The fifth electron miniband of a GaAs/AlGaAs superlattice with eight layers in 30.7 nm

At zero in-plane momentum, an electron's envelope u(z) has H = −(d/dz) p (d/dz) + V, with p = (38.1/m) meV nm² for a relative mass m. These model layers repeat without end:

layer | material | d (nm) | V (meV) | m
1 | Al0.3Ga0.7As | 1.5 | 250 | 0.092
2 | GaAs | 4 | 0 | 0.067
3 | Al0.2Ga0.8As | 2 | 165 | 0.084
4 | GaAs | 6 | 0 | 0.067
5 | Al0.2Ga0.8As | 3 | 165 | 0.084
6 | GaAs | 6 | 0 | 0.067
7 | Al0.3Ga0.7As | 1.2 | 250 | 0.092
8 | GaAs | 7 | 0 | 0.067

Enclose miniband 5 for all Bloch vectors, in meV.

All bounds are rounded outwards (lower ones down, upper ones up). Widths, gaps and percentages come from the printed bounds.

A free (Neumann) cut lets u jump, so it can only lower the levels. A hard (Dirichlet) one forces u = 0, and can only raise them. Neither leaves any dependence on the Bloch vector. Cutting all eight interfaces leaves boxes with levels V + p(jπ/d)², from j = 0 if free and j = 1 if hard. Here p ≈ 414.13, 568.66, 453.57, 568.66, 453.57, 568.66, 414.13, 568.66 and pπ²/d² ≈ 1816.6, 350.78, 1119.1, 155.90, 497.40, 155.90, 2838.4, 114.54. Rounded outwards, the free levels start 0, 0, 0, 0, 114, 155 and the hard ones 115, 156, 156, 351, 459, 624.

Cutting through the middles of layers 1, 3, 5 and 7 leaves four wells.

between layers | lowest free levels ≥ | lowest hard levels ≤
1 and 3 | 52.2, 276.9 | 155.1, 635.6
3 and 5 | 36.5, 160.0 | 76.1, 307.3
5 and 7 | 36.8, 169.1 | 82.6, 333.4
7 and 1 | 30.1, 149.1, 396.8 | 74.5, 300.0, 682.1

Sorted, these put miniband 5 in [149.1, 300.0] and miniband 6 above 160.0, which doesn't separate them.

Each level is certified by a count. A layer's solution with end values u and w gives ⟨H − E⟩ = a(u² + w²) − 2buw, where q = √(|E − V|/p), a = pq cot qd and b = pq/sin qd (hyperbolic if E < V). Adding these forms gives an exact Schur complement, a cyclic matrix in which neighbouring interfaces couple by −b (the last by +b if u is antiperiodic). So the levels below E number Σ ⌊qd/π⌋, over layers with E > V, plus that matrix's negative pivots (Wittrick–Williams).

By Floquet theory the bottom of miniband 5 is the fifth periodic level. At E = 171.1, with p and q unrounded in the later columns:

layer | E − V | q | qd | a | b
1 | −78.9 | 0.4365 | 0.655 | 314.45 | 257.31
2 | 171.1 | 0.5485 | 2.194 | −224.25 | 384.17
3 | 6.1 | 0.1160 | 0.232 | 222.70 | 228.83
4 | 171.1 | 0.5485 | 3.291 | 2069.71 | −2093.08
5 | 6.1 | 0.1160 | 0.348 | 145.04 | 154.28
6 | 171.1 | 0.5485 | 3.291 | 2069.71 | −2093.08
7 | −78.9 | 0.4365 | 0.524 | 376.11 | 329.82
8 | 171.1 | 0.5485 | 3.840 | 371.75 | −485.28

From the interface before layer 1, the diagonal is 686.20, 90.20, −1.55, 2292.41, 2214.75, 2214.75, 2445.82, 747.86 and the corner entry 485.28. These rounded entries have pivots 686, −6.3, 23478, 2290, 302, 2136, 395, 0.68, of the same signs as the exact ones, so the count is 3 + 1 = 4 and the bottom is above 171.1.

The top of miniband 5 is the fifth antiperiodic level. At E = 188.6:

layer | E − V | q | qd | a | b
1 | −61.4 | 0.3850 | 0.578 | 306.13 | 261.31
2 | 188.6 | 0.5759 | 2.304 | −294.73 | 440.58
3 | 23.6 | 0.2281 | 0.456 | 210.83 | 234.85
4 | 188.6 | 0.5759 | 3.455 | 1009.15 | −1060.96
5 | 23.6 | 0.2281 | 0.684 | 126.82 | 163.67
6 | 188.6 | 0.5759 | 3.455 | 1009.15 | −1060.96
7 | −61.4 | 0.3850 | 0.462 | 369.33 | 333.13
8 | 188.6 | 0.5759 | 4.031 | 265.42 | −421.54

From the interface before layer 1, the diagonal is 571.55, 11.40, −83.90, 1219.98, 1135.97, 1135.97, 1378.48, 634.75 and the corner entry −421.54. These rounded entries have pivots 572, −108, 1712, 1188, 188, 994, 246, −0.92, of the same signs as the exact ones, so the count is 3 + 2 = 5 and the top is below 188.6.

Bisecting on the same count gives the levels for each choice of cut:

cut at | bottom ≥ | top ≤ | excess over the last row's width | time
every interface | 114 | 459 | 1884% | –
every barrier | 149.1 | 300.0 | 768% | 0.8 s
middle of layer 1 only | 163.2 | 190.9 | 59% | 0.1 s on average
middle of layer 2 only | 103.3 | 201.6 | 465% | –
middle of layer 3 only | 166.8 | 188.8 | 27% | –
middle of layer 4 only | 107.8 | 203.5 | 450% | –
middle of layer 5 only | 170.5 | 194.5 | 38% | –
middle of layer 6 only | 102.0 | 188.8 | 399% | –
middle of layer 7 only | 170.9 | 203.0 | 85% | –
middle of layer 8 only | 105.1 | 198.0 | 434% | –
no cut | 171.14 | 188.53 | – | 0.1 s

The free cut in layer 1 loses about 7.9 at the bottom. Adding γu² just after it and subtracting γu² just before it changes nothing in the uncut crystal, but makes the bound 169.16 at γ = −85, 171.14 at γ = −170 and 161.91 at γ = −340 meV nm. These γ are chosen from the uncut crystal's edge state, as about half, once and twice its p(du/dz)/u ≈ −171 there.

With no cut, the bottom is also at most 171.15 and the top at least 188.52, so the width lies in [17.37, 17.39]. Miniband 4 ends in [101.56, 101.57], so the gap below lies in [69.57, 69.59]. Miniband 6 starts in [203.64, 203.65], so the gap above lies in [15.11, 15.13].